Heat-bath dynamics of sequences of 5 letters with forbidden neighbours

Each site of an infinite chain holds one of a, b, c, d, e. There may be no string ae, bd, cd, ce, db, dc, ea or ec. All allowed configurations have equal weight. At rate 1 each site is redrawn given all the others. Bound the generator's gap Δ in equilibrium.

All bounds are rounded outwards (lower ones down, upper ones up). The percentage width comes from the printed bounds, as does the percentage after “at least”, which is rounded down.

Minus the generator is H = Σhᵢ, with projectors hᵢ = 1 − (conditional average over site i). In each context, with a dot for that site, the odds of a:b:c:d:e are
1:1:1:1:0 in a·a
1:1:1:0:0 in a·b a·c b·a b·c c·a c·b c·c
1:0:0:1:0 in a·d d·a
0:1:0:1:0 in a·e e·a
1:1:1:0:1 in b·b
1:0:0:0:1 in b·d d·b
0:1:0:0:1 in b·e e·b
1:0:0:1:1 in d·d
0:0:0:1:1 in d·e e·d
0:1:0:1:1 in e·e
Elsewhere its value is forced.
The moves connect all fillings of 2 or more sites, so only constants are invariant.

Path coupling gives Δ ≥ κ if a one-site difference between two copies always heals faster, by κ, than it spreads. The same update rule extends to forbidden configurations, so the copies may pass through those. The difference heals at rate 1, and spreads at the total variation by which it shifts a neighbour's law. When the site beyond is a, b, c, d, e, that is:
difference | either side | worst total
a/b | 1/4, 1/4, 0, 1/2, 1/2 | 1
a/c | 1/4, 0, 0, 1/2, 1/2 | 1
a/d | 1/2, 2/3, 2/3, 1/3, 1/2 | 4/3
a/e | 1/2, 2/3, 2/3, 1/2, 1/3 | 4/3
b/c | 0, 1/4, 0, 1/2, 1/2 | 1
b/d | 2/3, 1/2, 2/3, 1/3, 1/2 | 4/3
b/e | 2/3, 1/2, 2/3, 1/2, 1/3 | 4/3
c/d | 2/3, 2/3, 2/3, 2/3, 1 | 2
c/e | 2/3, 2/3, 2/3, 1, 2/3 | 2
d/e | 1/2, 1/2, 1, 1/3, 1/3 | 2
So κ = 1 − 2 = −1, which fails.

H² is H plus anticommutators, and only nearby ones can be negative. They obey {hᵢ,hⱼ} ≥ −c(hᵢ + hⱼ), with c the largest canonical correlation below 1 between the two sites, given the rest. The leading cases, one for each nonzero value:
context | joint weights | c²
a··a | [[1,1,1,1,0], [1,1,1,0,0], [1,1,1,0,0], [1,0,0,1,0], [0,0,0,0,0]] | 144x² − 49x + 1 = 0, x = (49 + 5√73)/288
a··c | [[1,1,1,0,0], [1,1,1,0,0], [1,1,1,0,0], [1,0,0,0,0], [0,0,0,0,0]] | 1/6
a··d | [[1,0,0,1,0], [1,0,0,0,1], [1,0,0,0,0], [1,0,0,1,1], [0,0,0,0,0]] | (6x − 1)(4x − 1) = 0, x = 1/4
a··e | [[0,1,0,1,0], [0,1,0,0,1], [0,1,0,0,0], [0,0,0,1,1], [0,0,0,0,0]] | (4x − 1)(12x − 5) = 0, x = 5/12
c··d | [[1,0,0,1,0], [1,0,0,0,1], [1,0,0,0,0], [0,0,0,0,0], [0,0,0,0,0]] | (6x − 1)(2x − 1) = 0, x = 1/2
So c ≤ 0.708: H² ≥ (1 − 2c)H has coefficient −0.416 and fails.

The transfer matrix on a, b, c, d, e is [[1,1,1,1,0], [1,1,1,0,1], [1,1,1,0,0], [1,0,0,1,1], [0,1,0,1,1]]. From (x + 1)(x − 1)(x³ − 5x² + 5x + 1) = 0 its top eigenvalue is 3.481, with eigenvector (1, 1, 0.8061, 0.6751, 0.6751). Unrounded, these give P(a) = 0.281, P(b) = 0.281, P(c) = 0.182, P(d) = 0.128, P(e) = 0.128.

Upper bounds. A test function Σₓe^(ikx)uₓ gives Δ ≤ f/S, its Dirichlet form over its variance, per site. Below, [w] is 1 where the string w occurs and 0 elsewhere. For u = [c] − [d] at k = 0, f sums probability × rate × |change|² over one direction of each move that contributes: a(c→a)a 0.02317 × 1/4 × 1; a(c→a)b 0.02317 × 1/3 × 1; a(c→a)c 0.01868 × 1/3 × 1; a(c→b)a 0.02317 × 1/4 × 1; a(c→b)b 0.02317 × 1/3 × 1; a(c→b)c 0.01868 × 1/3 × 1; a(d→a)a 0.02317 × 1/4 × 1; a(d→a)d 0.01564 × 1/2 × 1; a(d→b)a 0.02317 × 1/4 × 1; a(d→b)e 0.01564 × 1/2 × 1; a(d→c)a 0.02317 × 1/4 × 4; b(c→a)a 0.02317 × 1/3 × 1; b(c→a)b 0.02317 × 1/4 × 1; b(c→a)c 0.01868 × 1/3 × 1; b(c→b)a 0.02317 × 1/3 × 1; b(c→b)b 0.02317 × 1/4 × 1; b(c→b)c 0.01868 × 1/3 × 1; b(e→c)b 0.02317 × 1/4 × 1; c(c→a) 0.05241 × 1/3 × 1; c(c→b) 0.05241 × 1/3 × 1; d(d→a)a 0.01564 × 1/2 × 1; d(d→a)d 0.01056 × 1/3 × 1; d(e→d)d 0.01056 × 1/3 × 1; d(e→d)e 0.01056 × 1/2 × 1; e(d→b)a 0.01564 × 1/2 × 1; e(d→b)e 0.01056 × 1/3 × 1; e(e→d)d 0.01056 × 1/2 × 1; e(e→d)e 0.01056 × 1/3 × 1. S is the Fourier sum of the covariances at all distances, and both come from unrounded values. The best few distinct bounds from each length of string, with k the best multiple of π/2 or π/3 for each u:
u | mean | covariance at distance 0, 1, … | k | S | f | Δ ≤
[c] | 0.182 | 0.149, 0.0191, 0.0119 | 0 | 0.2331 | 0.1255 | 0.539
[d] | 0.128 | 0.112, 0.0204, 0.0153 | 0 | 0.203 | 0.0733 | 0.362
[a] − [e] | 0.153 | 0.385, 0.0941, 0.0384 | 0 | 0.704 | 0.287 | 0.408
[c] − [d] | 0.0545 | 0.307, 0.0862, 0.0487 | 0 | 0.660 | 0.210 | 0.319
[ad] | 0.0545 | 0.0515, −0.00297, 0.00153 | 0 | 0.04754 | 0.04006 | 0.843
[de] | 0.0368 | 0.0354, −0.00135, 0.00168 | 0 | 0.0383 | 0.0297 | 0.776
Optimizing u on 2, 3, 4 sites (12, 42, 146 parameters, 0.1 s) gives Δ ≤ 0.194, 0.182, 0.181 at k = 0.

Lower bounds. Let εₘ be the least nonzero level of m consecutive terms with the worst fixed boundary. Terms more than 1 apart commute, so their products are ≥ 0, and ‖h‖ ≤ 1. Squaring the block and adding its translates, as Knabe did, then gives Δ ≥ (mεₘ − 1)/(m − 1). Gosset and Mozgunov's weights j(m + 1 − j) on the terms give (25/21)(ε₄ − 1/5) at m = 4. A semidefinite program also finds a γ for which H² − γH splits into positive m-term pieces and positive distant products, so Δ ≥ γ.
m | largest matrix | εₘ ≥ | that boundary | Knabe | Gosset–Mozgunov | unknowns in the program | γ | seconds
2 | 12 | 0.2928 | c…d | none | none | 49 | fails (≈ −0.26) | 0.06
3 | 42 | 0.3223 | a…d | none | 0.0309 | 800 | 0.151 | 0.8
4 | 144 | 0.2717 | a…e | 0.0289 | 0.0853 | – | not run | 0.2

So 0.151 ≤ Δ ≤ 0.181, a width of 17% of the upper bound. The level ε₄ exceeds Δ by at least 50%.